A sum of squares for two coupled anharmonic coordinates

(a) A particle in two dimensions has H = −∇² + V with V = 9x⁴ + x³y/2 + y⁴/2 + 2y² (ħ²/2m = 1). E₀ is its lowest energy. Enclose E₀ between a sum of squares and a Gaussian.
(b) As in (a), with V = 9x⁴ + x³y/2 + y⁴ + 2y².
(c) As in (a), with V = 9x⁴ + x³y/2 + 2y⁴ + 2y².

Bounds are rounded outwards (lower ones down, upper ones up). Gaps and percentages come from the rounded numbers as printed.

(a) For any real vector field W, H = ΣAᵢ†Aᵢ + U with Aᵢ = ∂ᵢ + Wᵢ and U = V + div W − |W|². So E₀ ≥ min U.

W = (3x/2, 3y/2) has div W = 3 and |W|² = 9x²/4 + 9y²/4, so
  U = 9x⁴ + x³y/2 + y⁴/2 − 9x²/4 − y²/4 + 3
    = 9(x² + xy/36 − y²/18 − 1/8)² + (17/36)(xy/34 + y² − 27/68)² + (135/136)(xy + 1/27)² + 2405/864
and E₀ ≥ 2405/864 > 2.783.

W = (2x, 3y/2) has div W = 7/2 and |W|² = 4x² + 9y²/4, so
  U = 9x⁴ + x³y/2 + y⁴/2 − 4x² − y²/4 + 7/2
    = 9(x² + xy/36 − y²/36 − 2/9)² + (71/144)(xy/71 + y² − 26/71)² + (35/71)(xy + 33/280)² + 6681/2240
and E₀ ≥ 6681/2240 > 2.982.

Upper bound. Let ψ² be Gaussian with covariance C = [[α, κ], [κ, β]] and mean 0, so that its kinetic energy is tr C⁻¹/4. Here ⟨V⟩ = 27α² + 3ακ/2 + 3β²/2 + 2β. With α = 1/6, β = 1/3 and κ = 0, E₀ ≤ (3/2 + 3/4) + (3/4 + 1/6 + 2/3) = 23/6 < 3.834.

So 2.982 ≤ E₀ ≤ 3.834, a gap of 23% of the zero-point energy. Numerically (uncertified) E₀ ≈ 3.7705. On the same scale the lower bounds 2.783 and 2.982 miss it by 26% and 21%, and the upper by 1.7%.

(b) W = (5x/3, 5y/3) has div W = 10/3 and |W|² = 25x²/9 + 25y²/9, so
  U = 9x⁴ + x³y/2 + y⁴ − 25x²/9 − 7y²/9 + 10/3
    = 9(x² + xy/36 − y²/36 − 25/162)² + (143/144)(xy/143 + y² − 554/1287)² + (141/286)(xy + 107/1269)² + 66961/22842
and E₀ ≥ 66961/22842 > 2.93.

W = (2x, 3y/2) has div W = 7/2 and |W|² = 4x² + 9y²/4, so
  U = 9x⁴ + x³y/2 + y⁴ − 4x² − y²/4 + 7/2
    = 9(x² + xy/36 − y²/72 − 2/9)² + (575/576)(2xy/575 + y² − 88/575)² + (559/2300)(xy + 3/13)² + 157/52
and E₀ ≥ 157/52 > 3.01.

Upper bound. Here ⟨V⟩ = 27α² + 3ακ/2 + 3β² + 2β. With α = 1/6, β = 1/4 and κ = 0, E₀ ≤ (3/2 + 1) + (3/4 + 3/16 + 1/2) = 63/16 < 3.94.

So 3.01 ≤ E₀ ≤ 3.94, a gap of 24% of the zero-point energy. Numerically (uncertified) E₀ ≈ 3.883. On the same scale the lower bounds 2.93 and 3.01 miss it by 25% and 22%, and the upper by 1.5%.

(c) W = (2x, 2y) has div W = 4 and |W|² = 4x² + 4y², so
  U = 9x⁴ + x³y/2 + 2y⁴ − 4x² − 2y² + 4
    = 9(x² + xy/36 − y²/18 − 2/9)² + (71/36)(xy/142 + y² − 40/71)² + (141/142)(xy + 3/47)² + 275/94
and E₀ ≥ 275/94 > 2.92.

W = (2x, 5y/3) has div W = 11/3 and |W|² = 4x² + 25y²/9, so
  U = 9x⁴ + x³y/2 + 2y⁴ − 4x² − 7y²/9 + 11/3
    = 9(x² + xy/36 − y²/54 − 2/9)² + (647/324)(3xy/1294 + y² − 192/647)² + (1267/3882)(xy + 221/1267)² + y²/3 + 23083/7602
and E₀ ≥ 23083/7602 > 3.03.

Upper bound. Here ⟨V⟩ = 27α² + 3ακ/2 + 6β² + 2β. With α = 1/6, β = 1/4 and κ = 0, E₀ ≤ (3/2 + 1) + (3/4 + 3/8 + 1/2) = 33/8 < 4.13.

So 3.03 ≤ E₀ ≤ 4.13, a gap of 27% of the zero-point energy. Numerically (uncertified) E₀ ≈ 4.058. On the same scale the lower bounds 2.92 and 3.03 miss it by 28% and 25%, and the upper by 1.8%.